Sturmian bounds for H₆⁵⁺ as a piece of the simple cubic lattice

Nuclei 1–6, each of charge 1, are fixed at (0,0,0), (0,0,1), (0,1,1), (0,2,1), (1,1,1) and (2,1,1). An electron in ℝ³, at distances r₁, …, r₆ from them, has H = −½Δ − 1/r₁ − … − 1/r₆ in atomic units. We enclose its ground energy E.

Bounds are rounded outwards (lower ones down, upper ones up), and the ratios Mv/v up for E's lower bound and down for its upper one. Gaps and percentages of −E come from the printed bounds.

The point group is C₁, and no two sites are equivalent. The table gives the distances Rᵢⱼ, the potential of the other charges Zⱼ, and ⟨H⟩ (rounded up) in each nucleus's own 1s orbital. Distances, overlaps and matrices are shown rounded, but used unrounded.
site | to 1 | to 2 | to 3 | to 4 | to 5 | to 6 | Σ Zⱼ/Rᵢⱼ | 1s energy
1 | 0 | 1 | 1.41 | 2.24 | 1.73 | 2.45 | 3.14 | −3.19
2 | 1 | 0 | 1 | 2 | 1.41 | 2.24 | 3.65 | −3.46
3 | 1.41 | 1 | 0 | 1 | 1 | 2 | 4.21 | −3.76
4 | 2.24 | 2 | 1 | 0 | 1.41 | 2.24 | 3.10 | −3.16
5 | 1.73 | 1.41 | 1 | 1.41 | 0 | 1 | 3.99 | −3.69
6 | 2.45 | 2.24 | 2 | 2.24 | 1 | 0 | 2.80 | −2.96
Site 3 gives E ≤ −3.76, and merging all 6 units of charge gives E ≥ −18.

In the inner product of −½Δ + k²/2, k/rᵢ = Σₙ Pᵢₙ/n, where Pᵢₙ projects on the n² Sturmians of shell n about site i (hydrogen orbitals, all with exponent k). So H ≥ −k²/2 exactly when K = Σ ZᵢPᵢₙ/n is at most k (Birman–Schwinger). Past shell N, replacing 1/n by 1/(N+1) raises K and gives a lower bound on E, while replacing it by 0 gives an upper bound. As Σₙ Pᵢₙ = 1, either leaves a finite matrix.

For N = 1, K ≤ 3 + ½Σ ZᵢPᵢ₁, and that sum's nonzero eigenvalues are those of Mᵢⱼ = S(Rᵢⱼ)Zⱼ, with the overlap S(R) = (1+kR)e^(−kR). For a positive v, the top one lies between the least and greatest (Mv)ᵢ/vᵢ (Collatz–Wielandt). At k = 3.7, S(1) = 0.116, S(1.41) = 0.033, S(1.73) = 0.012, S(2) = 0.0051, S(2.24) = 0.0024 and S(2.45) = 0.0012. Here are M and a v:
M | 1 | 2 | 3 | 4 | 5 | 6 | v | Mv/v
1 | 1 | 0.116 | 0.033 | 0.002 | 0.012 | 0.001 | 1 | 1.166
2 | 0.116 | 1 | 0.116 | 0.005 | 0.033 | 0.002 | 1 | 1.274
3 | 0.033 | 0.116 | 1 | 0.116 | 0.116 | 0.005 | 1 | 1.388
4 | 0.002 | 0.005 | 0.116 | 1 | 0.033 | 0.002 | 1 | 1.160
5 | 0.012 | 0.033 | 0.116 | 0.033 | 1 | 0.116 | 1 | 1.312
6 | 0.001 | 0.002 | 0.005 | 0.002 | 0.116 | 1 | 1 | 1.128
So K ≤ 3 + 1.388/2 ≤ 3.7, and E ≥ −6.845.
For the upper bound, K ≥ Σ ZᵢPᵢ₁. At k = 2.05, S(1) = 0.393, S(1.41) = 0.215, S(1.73) = 0.131, S(2) = 0.085, S(2.24) = 0.057 and S(2.45) = 0.040. Here are M and a v:
M | 1 | 2 | 3 | 4 | 5 | 6 | v | Mv/v
1 | 1 | 0.393 | 0.215 | 0.057 | 0.131 | 0.040 | 6 | 2.167
2 | 0.393 | 1 | 0.393 | 0.085 | 0.215 | 0.057 | 8 | 2.125
3 | 0.215 | 0.393 | 1 | 0.393 | 0.393 | 0.085 | 10 | 2.074
4 | 0.057 | 0.085 | 0.393 | 1 | 0.215 | 0.057 | 6 | 2.193
5 | 0.131 | 0.215 | 0.393 | 0.215 | 1 | 0.393 | 9 | 2.075
6 | 0.040 | 0.057 | 0.085 | 0.057 | 0.393 | 1 | 5 | 2.083
So K reaches 2.074 ≥ 2.05, and E ≤ −2.10125.

More shells, with k tuned, give these bounds in interval arithmetic.
N | functions | tail 6/(N+1) | lower | upper | gap/(−E) | time
1 | 6 | 3 | −6.63 | −2.16 | 99% | 40 ms
2 | 30 | 2 | −4.91 | −3.35 | 34% | 20 ms
3 | 84 | 3/2 | −4.63 | −4.12 | 11% | 40 ms
4 | 180 | 6/5 | −4.58 | −4.43 | 3.3% | 80 ms
6 | 546 | 6/7 | −4.551 | −4.523 | 0.62% | 0.3 s
8 | 1224 | 2/3 | −4.546 | −4.534 | 0.26% | 1.7 s
9 | 1710 | 3/5 | −4.5447 | −4.5368 | 0.17% | 2.9 s
From N = 6 to 9 the gap falls like N^−3.1. The upper bound passes site 3's −3.76 by N = 3. An uncertified Ritz calculation in 294 Gaussians gives −4.5417.

A cut only misprices the weight beyond it. Here, uncertified, are the N = 9 trial state's weights ⟨Pᵢₙ⟩ in percent, the Gaussians' ⟨1/rᵢ⟩ = −∂E/∂Zᵢ, and the same derivative of the N = 2 lower bound.
site | n=1 | 2 | 3 | 4 | 5 | 6 | n>6 | ⟨1/rᵢ⟩ | at N=2
1 | 9.2 | 26.8 | 37.0 | 19.8 | 4.1 | 1.3 | 1.8 | 0.797 | 1.02
2 | 22.5 | 38.7 | 28.2 | 7.7 | 1.4 | 0.6 | 0.9 | 1.04 | 1.28
3 | 46.4 | 40.2 | 10.9 | 1.1 | 0.7 | 0.3 | 0.4 | 1.37 | 1.60
4 | 9.7 | 28.5 | 38.0 | 18.2 | 3.0 | 1.0 | 1.6 | 0.815 | 1.01
5 | 33.2 | 39.7 | 22.1 | 3.0 | 1.0 | 0.3 | 0.7 | 1.19 | 1.33
6 | 3.5 | 14.4 | 31.0 | 31.1 | 13.4 | 2.9 | 3.7 | 0.627 | 0.855
So ⟨−½Δ⟩ ≈ −4.542 + 0.797 + 1.04 + 1.37 + 0.815 + 1.19 + 0.627 ≈ 1.3. Cutting only some sites from 6 shells to 2 drops the lower bound from −4.551 to −4.676 for {6} (2.8% of −E), −4.614 for {1} (1.4%), −4.606 for {4} (1.2%), −4.577 for {2} (0.57%), −4.565 for {5} (0.31%) and −4.559 for {3} (0.18%).

Changing the charge of {6}, at N = 6:
charge | E
0.25 | [−4.107, −4.087]
0.5 | [−4.250, −4.227]
0.75 | [−4.397, −4.372]
1 | [−4.551, −4.523]
1.25 | [−4.714, −4.683]
1.5 | [−4.892, −4.856]
E is concave in it, with slope −⟨1/r₆⟩. So the chords from 1 to 0.25 and 1.5 prove 0.55 ≤ ⟨1/r₆⟩ ≤ 0.738.